Exactly solvable pieces for the mixed-spin (1/2, 3/2) Heisenberg model on the deltoidal trihexagonal lattice, J = (1, 1/2)

Spins 1/2 (A and C sites) and 3/2 (B sites) sit on the infinite deltoidal trihexagonal lattice (the dual of the tiling 3.4.6.4). Its 2D cell has six sites (A, B1 to B3, C1, C2), and B1(−1,1) is B1 shifted by (−1,1) cells. Each cell's twelve bonds form two symmetry classes:
class 1, J₁ = 1: A–B1, A–B1(−1,1), A–B2, A–B2(−1,0), A–B3, A–B3(0,1) (making a connected net)
class 2, J₂ = 1/2: B1–C1, B1–C2, B2–C1(0,1), B2–C2, B3–C1, B3–C2(−1,0) (making a connected net)
H = Σ J Sᵢ·Sⱼ counts each bond once, with ħ = 1. Bound the ground-state energy per site, e.

Decimal bounds are rounded outwards (lower ones down, upper ones up). Gaps and percentages come from the printed numbers.

Let cₖ be the mean of ⟨S·S⟩ over class k. The classes have 1 and 1 bonds per site, so e = c₁ + (1/2)c₂. An operator inequality on a small piece, averaged over its symmetry copies, constrains c₁ and c₂ in any state. Minimizing e under such constraints gives a lower bound. A piece's sites are numbered as listed, and a sum of spins shares its letter with its quantum number.

Single bonds allow −5/4 ≤ c₁, c₂ ≤ 3/4 for spins 1/2 and 3/2, so e ≥ −15/8, with the optimum c = (−5/4, −5/4).

Stars.
(a) On the three-arm star {C1, B1, B3, B2(0,−1)}, K = S₂+S₃+S₄ and T = S₁+K give S₁·K = (1/2)T(T+1) − (1/2)K(K+1) − 3/8, with minimum −11/4 at (K, T) = (9/2, 4) (next −9/4 at (7/2, 3), then −7/4 at (5/2, 2)). Its three bonds of class 2 give 3c₂ ≥ −11/4, which the last optimum's −15/4 violates.
(b) On the six-arm star {A, B1, B2, B3, B2(−1,0), B3(0,1), B1(−1,1)}, K = S₂+…+S₇ and T = S₁+K give S₁·K = (1/2)T(T+1) − (1/2)K(K+1) − 3/8, with minimum −5 at (K, T) = (9, 17/2) (next −9/2 at (8, 15/2), then −4 at (7, 13/2)). Its six bonds of class 1 give 6c₁ ≥ −5, which the last optimum's −15/2 violates.
By (a) and (b), e = (1/6)(3c₂) + (1/6)(6c₁) ≥ −11/24 − 5/6 = −31/24, now at c = (−5/6, −11/12).

Complete multipartite pieces.
(c) On the square {A, C1, B1, B3} (opposite corners first), K = S₁+S₂, L = S₃+S₄ and T = K+L give K·L = (1/2)T(T+1) − (1/2)L(L+1) − (1/2)K(K+1), with minimum −4 at (K, L, T) = (1, 3, 2) (next −3 at (1, 2, 1)). Its bonds 1–3, 1–4 (class 1) and 2–3, 2–4 (class 2) give 2c₁ + 2c₂ ≥ −4, which the last optimum's −7/2 satisfies.
They gain nothing, as c = (−5/6, −11/12) still satisfies the one inequality kept for these pieces.

Trial states give upper bounds.
Put B1, B2 and B3 down and A, C1 and C2 up in every cell. Then 6 of 6 and 6 of 6 bonds are antiparallel, so c = (−3/4, −3/4) and e ≤ −9/8 = −1.125.
On each antiparallel bond, with i up and j down, now apply exp(−2iθ SˣᵢSʸⱼ), and write s = sin θ, u = cos θ. These gates commute, and a partner of spin S shortens a site's mean spin by u^(2S). Summing 2S over a site's partners gives m = 18 (A), 4 (B1, B2, B3) and 9 (C1, C2). With g = uᵐ⁻¹, a gated bond's ⟨S·S⟩ is multiplied by gᵢgⱼ + s(gᵢ + gⱼ):
  c₁ = −(3/4)u²⁰ − (3/4)su³ − (3/4)su¹⁷
  c₂ = −(3/4)u¹¹ − (3/4)su³ − (3/4)su⁸
At s = 0.11, c ≈ (−0.8194, −0.8610) and e ≤ −1.2499.

Each row keeps the pieces above it, except in the last column. Gaps run from the exact fractions above to the −1.2499 of the gated state, relative to its magnitude.
pieces added | inequalities kept for these pieces (the strongest for each left side) | e ≥ | gap | e ≥ from these and single bonds
single bonds | 4 | −1.8750 | 50% | −1.8750
stars | 5 | −1.2917 | 3.3% | −1.2917
complete multipartite pieces | 1 | −1.2917 | 3.3% | −1.6250
The last column also rests on:
  for complete multipartite pieces, e = (1/2)c₁ + (1/4)(2c₁ + 2c₂) ≥ −5/8 − 1 = −13/8
Of the inequalities kept in all rows together, three aren't printed above, as no bound in the table needs them.

So −1.2917 ≤ e ≤ −1.2499. The gated state leaves slack 0.1670 in (a) and 0.0836 in (b). Multiplied by 1/6 and 1/6, that is 67% and 33% of the gap of 0.0418. With e ≤ −1.2499, the inequalities above force −0.834 ≤ c₁ ≤ −0.791; −0.917 ≤ c₂ ≤ −0.833. Separable pairs have c₁ ≥ −3/4 and c₂ ≥ −3/4, so there are entangled bonds in classes 1 and 2.